Bounds on the magnetization curve of the spin-1 Heisenberg antiferromagnet on the bilayer kagome lattice, J = (1, 3/4)

Spins 1 sit on the infinite bilayer kagome lattice. Its 2D cell has six sites (A1 to A6), and A2(0,1) is A2 shifted by (0,1) cells. Each cell's 15 bonds form two symmetry classes:
class 1, J₁ = 1: A1–A2, A1–A2(0,1), A1–A3, A1–A3(−1,1), A2–A3, A2–A3(−1,0), A4–A5, A4–A5(−1,1), A4–A6, A4–A6(0,1), A5–A6, A5–A6(1,0) (in a layer, making separate nets)
class 2, J₂ = 3/4: A1–A4, A2–A6, A3–A5 (rungs, making dimers)
H = Σ J Sᵢ·Sⱼ − h Σ Sᶻᵢ counts each bond once, with ħ = 1. Bound the ground-state energy per site e at every h ≥ 0, and the field h* at which all spins become polarized.

Decimal bounds and ranges are rounded outwards (lower ends down, upper ends up). Gaps come from the rounded bounds.

Let c₁, c₂ be the mean of ⟨S·S⟩ over each class, and m that of ⟨Sᶻ⟩. Then e = 2c₁ + (3/8)c₂ − hm. A piece with total spin T has Tᶻ ≤ T, so any rising line under its levels, plotted against T, is an operator inequality in Tᶻ. Averaged over the piece's symmetry copies, it holds for these means in any state. S₁, S₂, … are a piece's spins as listed, and a sum of spins shares its letter with its quantum number.

The bond A1–A2 has levels −2, −1, 1 at T = 0, 1, 2, so c₁ ≥ max[−2, 2m − 2, 4m − 3].
The bond A1–A4 likewise gives c₂ ≥ max[−2, 2m − 2, 4m − 3].
(a) On the triangle {A1, A2, A3}, T = S₁+S₂+S₃ gives S₁·S₂ + S₁·S₃ + S₂·S₃ = (1/2)T(T+1) − 3. Its lowest level for each T is −3, −2, 0, 3 at T = 0, 1, 2, 3, and Tᶻ averages to 3m. So
  3c₁ ≥ max[−3, 3m − 3, 6m − 4, 9m − 6].
(b) On the tailed triangle {A1, A4, A2, A3}, K = S₃+S₄, L = S₂+K and T = S₁+L give 2S₁·L + S₃·S₄ = T(T+1) − L(L+1) + (1/2)K(K+1) − 4. Its lowest level for each T is −6, −7, −7, −1, 7 at T = 0, 1, 2, 3, 4, and Tᶻ averages to 4m. So
  5c₁ + 2c₂ ≥ max[−7, 24m − 19, 32m − 25].

Minimizing e under these, with c₁ ≤ 1, c₂ ≤ 1 and |m| ≤ 1, gives a broken line:
h | optimal c₁, c₂ | optimal m | e ≥
0 to 17/16 | −1, −1 | 0 | −19/8
17/16 to 11/4 | −7/9, −14/9 | 2/9 | −77/36 − (2/9)h
11/4 to 19/4 | −2/3, −4/3 | 1/3 | −11/6 − (1/3)h
19/4 to 11/2 | −1/3, −1 | 1/2 | −25/24 − (1/2)h
11/2 to 15/2 | 0, −1/3 | 2/3 | −1/8 − (2/3)h
above 15/2 | 1, 1 | 1 | 19/8 − h
As e is concave in h, and its slope is at least −1, only the corners need proof, each by a positive combination of the inequalities. For example:
  h = 0: e = (17/16)c₁ + (3/16)(5c₁ + 2c₂) ≥ −17/16 − 21/16 = −19/8
  h = 19/4: e = (3/8)(c₂ − 2m) + 2(c₁ − 2m) ≥ −3/4 − 8/3 = −41/12
  h = 15/2: e = (3/8)(c₂ − 4m) + 2(c₁ − 3m) ≥ −9/8 − 4 = −41/8

Trial states give upper bounds. In the cone state the spins have azimuth 0° at A1, 120° at A2, 240° at A3, 180° at A4, 60° at A5, 300° at A6 in every cell, and one polar angle θ. So e ≤ −(11/8) sin²θ + (19/8) cos²θ − h cos θ, which is least at cos θ = (2/15)h, up to 1.
State 1 has all spins up: c₁ = 1, c₂ = 1 and m = 1, so e ≤ 19/8 − h.

The pieces are added one at a time below. Gaps are relative to 1.375, the size of the trial energy at h = 0. The last column is what the inequalities allow once e is at most the trial energy, before that is rounded.
h | e ≥ from bonds | with (a) | with (b) | e ≤ | gap | m over its saturated value
0 | −4.750 | −2.750 | −2.375 | −1.375 (cone) | 73% | ≤ 0.43
2 | −4.750 | −2.750 | −2.584 | −1.641 (cone) | 69% | ≤ 0.62
4 | −4.750 | −3.167 | −3.167 | −2.441 (cone) | 53% | 0.02 to 0.77
6 | −5.375 | −4.125 | −4.125 | −3.775 (cone) | 25% | 0.31 to 0.90

Above h = 15/2 the lower bound equals the polarized state's energy, so h* ≤ 15/2 = 7.5. The cone is lower than that state up to h = 15/2. So h* = 15/2 exactly.